Bottom of the lowest band, from local energies, in a hexagonal lattice with space group P6/mmm

A particle in the infinite continuum has H = −∇² + V, where

V = 0.1 C₁ + 0.1 C₂
C₁ = cos x + cos y + cos(x − y)
C₂ = [cos x + cos y + cos(x − y)] cos z

The coordinates are the phases bᵢ·r of the cell's reciprocal basis, so ∇² = ∂x² + ∂x∂y + ∂y² + 0.5∂z², with energies in units of ħ²b₁²/2m. Reciprocal vectors G = (h, j, l) have integer entries, and |G|² = h² + hj + j² + 0.5l². Bound the least energy E₀, which is measured from V's mean.

Bounds are rounded outwards (lower ones down, upper ones up). Percentages come from the printed numbers.

Term by term V ≥ −(0.1×3 + 0.1×3) = −0.6, and subdividing the cell proves V ≥ v = −0.301. To improve on E₀ ≥ −0.301, write H = (∇ + ∇S)†·(∇ + ∇S) + ε, with S real and periodic. Here ε = V + ∇²S − |∇S|² is the local energy of exp(−S). The first term is nonnegative and annihilates exp(−S), so min ε ≤ E₀ ≤ max ε (Barta).

Build S from C₁ and C₂. Each symmetrized wave C below has −∇²C = tC, so its coefficient in ∇Cᵢ·∇Cⱼ is that in CᵢCⱼ times (tᵢ + tⱼ − t)/2.

wave | t | size at most
C₁ | 1 | 3
C₂ | 1.5 | 3
C₃ = cos z | 0.5 | 1
C₄ = cos 2z | 2 | 1
C₅ = cos(2x − y) + cos(x − 2y) + cos(x + y) | 3 | 3
C₆ = [cos x + cos y + cos(x − y)] cos 2z | 3 | 3
C₇ = [cos(2x − y) + cos(x − 2y) + cos(x + y)] cos z | 3.5 | 3
C₈ = cos 2x + cos 2y + cos(2x − 2y) | 4 | 3
C₉ = [cos 2x + cos 2y + cos(2x − 2y)] cos z | 4.5 | 3
C₁₀ = [cos(2x − y) + cos(x − 2y) + cos(x + y)] cos 2z | 5 | 3
C₁₁ = [cos 2x + cos 2y + cos(2x − 2y)] cos 2z | 6 | 3

C₁² = 3/2 + C₁ + C₅ + (1/2) C₈, so |∇C₁|² = 3/2 + (1/2) C₁ − (1/2) C₅ − (1/2) C₈
C₁C₂ = (3/2) C₃ + C₂ + C₇ + (1/2) C₉, so ∇C₁·∇C₂ = (3/2) C₃ + (1/2) C₂ − (1/2) C₇ − (1/2) C₉
C₂² = 3/4 + (1/2) C₁ + (3/4) C₄ + (1/2) C₅ + (1/2) C₆ + (1/4) C₈ + (1/2) C₁₀ + (1/4) C₁₁, so |∇C₂|² = 9/8 + (1/2) C₁ + (3/8) C₄ − (1/8) C₈ − (1/2) C₁₀ − (3/8) C₁₁

For S = s₁C₁ + s₂C₂, ε has mean −1.5 s₁² − 1.125 s₂², and its terms include C₁ times 0.1 − s₁ − 0.5 s₁² − 0.5 s₂² and C₂ times 0.1 − 1.5 s₂ − s₁s₂.

The coefficients 0.1 and 1/15 would make ∇²S cancel V. Tuned for a term-by-term estimate, S = 0.093 C₁ + 0.063 C₂ gives
ε = −0.017438625 + 0.000691 C₁ − 0.000359 C₂ − 0.017577 C₃ − 0.001488375 C₄ + 0.0043245 C₅ + 0.005859 C₇ + 0.004820625 C₈ + 0.005859 C₉ + 0.0019845 C₁₀ + 0.001488375 C₁₁.
The waves add up to at most 0.09523 in size, so E₀ ≥ −0.1127.

Tuned for the true minimum, S = 0.07 C₁ + 0.068 C₂ gives
ε = −0.012552 + 0.025238 C₁ − 0.00676 C₂ − 0.01428 C₃ − 0.001734 C₄ + 0.00245 C₅ + 0.00476 C₇ + 0.003028 C₈ + 0.00476 C₉ + 0.002312 C₁₀ + 0.001734 C₁₁.
At (π, π/2, 0), ε ≈ −0.0470, and subdivision proves −0.0507 ≤ ε ≤ 0.097 everywhere.

Since min ε is concave in S, it can be maximized numerically, and then proved by subdivision. The listed waves join S in order of their terms' sizes in the last ε above. The shortfall is measured from the upper end of −0.0178738 ≤ E₀ ≤ −0.0178737, which Ritz's method and a Schur complement give in 895 fully symmetric functions (the ground state is positive, so it has that symmetry).

waves in S | rounded coefficients of C₁, C₂ | E₀ ≥ | relative shortfall | time
C₁ and C₂ | 0.070, 0.068 | −0.0507 | 184% | 90 ms
+ C₃, C₇ | 0.087, 0.058 | −0.0289 | 62% | 0.3 s
+ C₅, C₈, C₉ | 0.092, 0.061 | −0.0227 | 27% | 0.5 s
+ C₄, C₆, C₁₀, C₁₁ | 0.093, 0.061 | −0.01855 | 3.8% | 0.5 s
+ 11 more from the previous row's ε | 0.094, 0.062 | −0.017934 | 0.34% | 1.0 s

Add one wave to C₁ and C₂ and optimize again, for six of the nine others. C₃ with a rounded coefficient of −0.051 gives E₀ ≥ −0.0293 (removing 65% of the shortfall), C₇ with 0.0014 gives −0.0485 (6.7%), C₈ with 0.0014 gives −0.0445 (19%), C₉ with 0.0012 gives −0.0448 (18%) and C₁₀ with 0.0010 gives −0.0495 (3.7%). C₅ removes little or nothing.

Second-order perturbation theory gives −0.1²×(3/2)/1 − 0.1²×(3/4)/1.5 ≈ −0.02000, which is provably too low, by about 12% of |E₀|.